A Landau-level droplet of six bosons at L = 26 with Coulomb repulsion: bounds from smaller clusters

Six bosons in the plane are restricted to one Landau level, with orbitals of angular momentum 0, 1, 2, … and total angular momentum L = 26, which leaves 709 states. A pair of relative angular momentum m (even) has the energy V_m = (2m − 1)!!/(2m)!!, which is 1/r in the lowest level, scaled. Bound the least interaction energy E.

Bounds are rounded outwards (lower ones down, upper ones up), the certificate's constant down, and the first term of each S(x) up. Gaps come from the printed numbers.

The energy is Σ V_m n_m, where n_m ≥ 0 is the mean number of pairs with that m, so conditions on the n_m bound it from below. The m of the 15 pairs sum to 6/2 times the part of L that isn't in the centre of mass, so Σ m n_m ≤ 6·26/2 = 78, a mean m ≤ 26/5. The optimum, on the convex hull of V_m, is n₄ = 6 and n₆ = 9, with V₄ = 35/128 and V₆ = 231/1024, so E ≥ 6·(35/128) + 9·(231/1024) → 3.67.

The guiding-centre structure factor at wave number √x is a mean square. Averaged over directions, that says S(x) = 3 exp(x/2) + Σ n_m L_m(x) ≥ 0, with Laguerre's L_m. With the first term rounded up, that optimum has S(0.6) ≈ 4.05 + 6·(−0.459) + 9·(−0.543) ≈ −3.6. Imposing it at 19 points up to x = 5 gives 4.11, at n₂ ≈ 5.07, n₄ ≈ 4.05, n₈ ≈ 3.58 and n₁₀ ≈ 2.31 (rounded afterwards). The rounded certificate is V_m ≥ 0.4448 − 0.026 m + 0.011 L_m(0.6) + 0.114 L_m(0.7) for m = 0, 2, …, 26, so E ≥ 15·0.4448 − 0.026·78 − 0.011·4.05 − 0.114·4.26 ≥ 4.11.

Clusters give another bound. Let e_k(M) be the least energy of k particles with angular momentum M. Any k of the six have the same energy per pair as the whole, and a mean internal M ≤ 26(k − 1)/5, so the lower convex hull of e_k over all M ≤ 26 bounds that energy. Only M near the mean are listed, but the hull also takes in the others, bounded by diagonalization or by the hull for k − 1.
k = 3, mean M ≤ 52/5: for M = 6 to 15, e₃ ≥ 0.9897, 0.9897, 0.9259, 0.8102, 0.8102, 0.7854, 0.6984, 0.6984, 0.6811, 0.6234. The hull rests on M = 9 and 12, so E ≥ (15/3)·[(8/15)·0.8102 + (7/15)·0.6984] ≥ 3.79.
k = 4, mean M ≤ 78/5: for M = 11 to 20, e₄ ≥ 2.3125, 1.8092, 1.8092, 1.7522, 1.672, 1.569, 1.569, 1.5241, 1.4919, 1.3977. The hull rests on M = 12 and 16, so E ≥ (15/6)·[(1/10)·1.8092 + (9/10)·1.569] ≥ 3.98.
k = 5, mean M ≤ 104/5: for M = 16 to 25, e₅ ≥ 3.4728, 3.4164, 3.3452, 3.2743, 2.8069, 2.8069, 2.7548, 2.6842, 2.5985, 2.5203. The hull rests on M = 20 and 25, so E ≥ (15/10)·[(21/25)·2.8069 + (4/25)·2.5203] ≥ 4.14.

From above, the best single configuration, in the orbitals 0² 5³ 11¹ (exponents are occupations), has n₀, n₂, …, n₁₄ ≈ 2.52, 4.60, 3.42, 1.47, 0.73, 0.98, 0.55, 0.33 and, from all its unrounded n_m, E ≤ 6.02. Diagonalization gives 0.67, 5.48, 2.48, 2.08, 1.77, 1.02, 0.76, 0.45 and E ≤ 4.63.
bound | largest matrix | E ≥ | gap/4.63 | time
pairs | 1 | 3.67 | 21% | –
pairs and S(x) | 1 | 4.11 | 11% | 6 ms
k = 3 | 27 | 3.79 | 18% | 10 ms
k = 4 | 120 | 3.98 | 14% | 30 ms
k = 5 | 427 | 4.14 | 11% | 0.2 s

For L = 23 to 28, the best of these methods, rerun at each L, put E in [4.53, 5.08], [4.37, 4.70], [4.21, 4.64], [4.14, 4.63], [4.07, 4.56], [4.00, 4.49].